Ising chain, with J₁, J₂, J₄, K and h

An infinite chain has spins σ = ±1. The energy is the sum over i of w = J₁σᵢ₋₁σᵢ + J₂σᵢ₋₂σᵢ + J₄σᵢ₋₄σᵢ + Kσᵢ₋₄σᵢ₋₃σᵢ₋₁σᵢ − hσᵢ. Bound the least energy per site, E₀, over all sequences, for (J₁, J₂, J₄, K, h) = (−4, 4, 3, −3, 4), (1, −1, 2, 2, 1) and (2, 1, 1, 2, 6).

A sequence is a walk v → v′ on 16 states, the last four symbols, and w(x) is the cost of appending x. For any function u, u(v′) − u(v) telescopes, so E₀ ≥ min [w + u(v′) − u(v)] over all steps. Any cycle's mean cost is an upper bound, and the best u reaches the minimum mean cycle.

For (−4, 4, 3, −3, 4), no step is cheaper than appending + to −−−+, so E₀ ≥ −4 − 4 − 3 − 3 − 4 = −18.

v | w(+) | w(−)
++++ | −4 | 4
+++− | 10 | −10
++−+ | −12 | 12
++−− | 2 | −2
+−++ | 2 | −2
+−+− | 4 | −4
+−−+ | −6 | 6
+−−− | −4 | 4
−+++ | −4 | 4
−++− | −2 | 2
−+−+ | −12 | 12
−+−− | −10 | 10
−−++ | −10 | 10
−−+− | 4 | −4
−−−+ | −18 | 18
−−−− | −4 | 4

Write the state as abde. A linear program finds the best polynomial u of each degree.
Karp's algorithm finds the cycle (+++−−−), which gives E₀ ≤ −20/3. Gaps are relative to the full range of the energy per site, from the minimum to the maximum mean cycle, 44/3.
Degree 1, 4 coefficients: u = 2d gives E₀ ≥ −14, a gap of 50%.
Degree 2, 10 coefficients: u = (3a + 12b + 12d + 15e − 9ab − 13ad + 11ae − 11be + 9de)/6 gives E₀ ≥ −20/3. Then no excess Δ = w + u(v′) − u(v) + 20/3 is negative:

v | u | Δ(+) | Δ(−)
++++ | 29/6 | 8/3 | 8/3
+++− | −19/6 | 22 | 0
++−+ | 13/6 | 0 | 26/3
++−− | 1/6 | 40/3 | 0
+−++ | 15/2 | 26/3 | 4
+−+− | −47/6 | 44/3 | 12
+−−+ | 29/6 | 0 | 4
+−−− | −9/2 | 0 | 6
−+++ | 15/2 | 0 | 0
−++− | 41/6 | 0 | 2
−+−+ | −23/6 | 6 | 44/3
−+−− | 3/2 | 0 | 32/3
−−++ | 25/6 | 0 | 58/3
−−+− | −23/6 | 32/3 | 8
−−−+ | −43/6 | 0 | 28
−−−− | −55/6 | 14/3 | 32/3

Δ vanishes along +−−− → −−−+ → −−++ → −+++ → +++− → ++−− → +−−−, which repeats (+++−−−), so E₀ = (J₁ − J₂ − J₄ + 3K)/3 = −20/3. No other cycle ties. A cheapest fault, …(+++−−−) ++++−−− (+++−−−)…, pays 8/3 on ++++ → +++−. Now vary K alone. As E₀ is concave, certificates at the crossings and limits (not shown) prove the whole table.

a ground state | E₀ | range
(+++−−−) | (3K − 11)/3 | K ≤ −7/3
(++++−−−) | (3K − 35)/7 | −7/3 ≤ K ≤ 0
(++++−−) | (−15 − K)/3 | 0 ≤ K ≤ 6
(++−−) | −1 − K | K ≥ 6

For (1, −1, 2, 2, 1), no step is cheaper than appending + to −−+−, so E₀ ≥ −1 − 1 − 2 − 2 − 1 = −7.

v | w(+) | w(−)
++++ | 3 | −3
+++− | −3 | 3
++−+ | 5 | −5
++−− | −1 | 1
+−++ | −1 | 1
+−+− | 1 | −1
+−−+ | 1 | −1
+−−− | 3 | −3
−+++ | −5 | 5
−++− | −3 | 3
−+−+ | −3 | 3
−+−− | −1 | 1
−−++ | −1 | 1
−−+− | −7 | 7
−−−+ | 1 | −1
−−−− | −5 | 5

Karp's algorithm finds the cycle (++++−+−−+−), which gives E₀ ≤ −3. Gaps are relative to the full range, 8.
Degree 1, 4 coefficients: u = b/2 gives E₀ ≥ −6, a gap of 38%.
Degree 2, 10 coefficients: u = (6a + b + d + 6e − 6ab + 10ad − bd + 2be − 6de)/12 gives E₀ ≥ −10/3, a gap of 4.2%.
Degree 3, 14 coefficients: u = (a + b + d + e − ab + 2ad − bd − de + abe − ade)/2 gives E₀ ≥ −3. Then no excess Δ = w + u(v′) − u(v) + 3 is negative:

v | u | Δ(+) | Δ(−)
++++ | 3/2 | 6 | 0
+++− | 3/2 | 0 | 2
++−+ | 3/2 | 8 | 0
++−− | −5/2 | 4 | 4
+−++ | 3/2 | 0 | 2
+−+− | 7/2 | 2 | 0
+−−+ | −1/2 | 4 | 0
+−−− | −5/2 | 8 | 0
−+++ | −1/2 | 0 | 10
−++− | −1/2 | 2 | 4
−+−+ | 3/2 | 0 | 8
−+−− | 3/2 | 0 | 0
−−++ | −1/2 | 2 | 4
−−+− | −5/2 | 0 | 14
−−−+ | −1/2 | 4 | 0
−−−− | −5/2 | 0 | 8

Δ vanishes along −−+− → −+−+ → +−++ → −+++ → ++++ → +++− → ++−+ → +−+− → −+−− → +−−+ → −−+−, which repeats (++++−+−−+−), so E₀ = (J₂ − J₁ − 3J₄ − 3K − h)/5 = −3. Other cycles, such as (++++−+−−−−+−), have no excess either. In all, 14 steps on 13 states lie on such cycles. The largest eigenvalue of their adjacency matrix is the root 1.0652 of x¹² − x² − 1, whose logarithm, 0.063, is the residual entropy per site. Now vary h ≥ 0 alone.

a ground state | E₀ | range
(++++−+−−−−+−) | −3 | 0 ≤ h ≤ 1
(++++−+−−+−) | (−14 − h)/5 | 1 ≤ h ≤ 9/4
(++++−+−) | (−16 − 3h)/7 | 9/4 ≤ h ≤ 26/3
(++++−) | (−4 − 3h)/5 | 26/3 ≤ h ≤ 12
(+) | 4 − h | h ≥ 12

For (2, 1, 1, 2, 6), no step is cheaper than appending + to −−−−, so E₀ ≥ −2 − 1 − 1 − 2 − 6 = −12.

v | w(+) | w(−)
++++ | 0 | 0
+++− | −8 | 8
++−+ | −2 | 2
++−− | −10 | 10
+−++ | −4 | 4
+−+− | −4 | 4
+−−+ | −6 | 6
+−−− | −6 | 6
−+++ | −6 | 6
−++− | −6 | 6
−+−+ | −8 | 8
−+−− | −8 | 8
−−++ | −2 | 2
−−+− | −10 | 10
−−−+ | −4 | 4
−−−− | −12 | 12

Karp's algorithm finds the cycle (++++−), which gives E₀ ≤ −4. Gaps are relative to the full range, 16.
Degree 1, 4 coefficients: u = 3e − b gives E₀ ≥ −6, a gap of 13%.
Degree 2, 10 coefficients: u = (9a + 12b + 18d + 21e − 2ab − 3ad − 5bd − 2be − 8de)/5 gives E₀ ≥ −22/5, a gap of 2.5%.
Degree 3, 14 coefficients: u = 2a + b + 2d + 4e − ad − ae − be − de + abe gives E₀ ≥ −4. Then no excess Δ = w + u(v′) − u(v) + 4 is negative:

v | u | Δ(+) | Δ(−)
++++ | 6 | 4 | 0
+++− | 2 | 0 | 8
++−+ | 6 | 0 | 0
++−− | −2 | 0 | 12
+−++ | 4 | 0 | 4
+−+− | 0 | 0 | 0
+−−+ | 4 | 0 | 0
+−−− | −4 | 4 | 0
−+++ | 4 | 0 | 8
−++− | 0 | 4 | 8
−+−+ | 0 | 0 | 12
−+−− | −8 | 8 | 16
−−++ | 6 | 0 | 0
−−+− | −6 | 0 | 12
−−−+ | 2 | 4 | 0
−−−− | −14 | 8 | 16

Δ vanishes along +++− → ++−+ → +−++ → −+++ → ++++ → +++−, which repeats (++++−), so E₀ = (J₁ + J₂ + J₄ − 3K − 3h)/5 = −4. Other cycles, such as (++++−+−), have no excess either. In all, 8 steps on 7 states lie on such cycles. The largest eigenvalue of their adjacency matrix is the root 1.1237 of x⁵ + x⁴ − x² − x − 1, whose logarithm, 0.117, is the residual entropy per site. Now vary J₄ alone.

a ground state | E₀ | range
(+++−) | J₄ − 3 | J₄ ≤ −3/2
(++++−) | (J₄ − 21)/5 | −3/2 ≤ J₄ ≤ 1
(++++−+−) | (−27 − J₄)/7 | 1 ≤ J₄ ≤ 11/4
(++++−+−−+−) | (−13 − 3J₄)/5 | 11/4 ≤ J₄ ≤ 4
(++−+−−+−) | −1 − J₄ | J₄ ≥ 4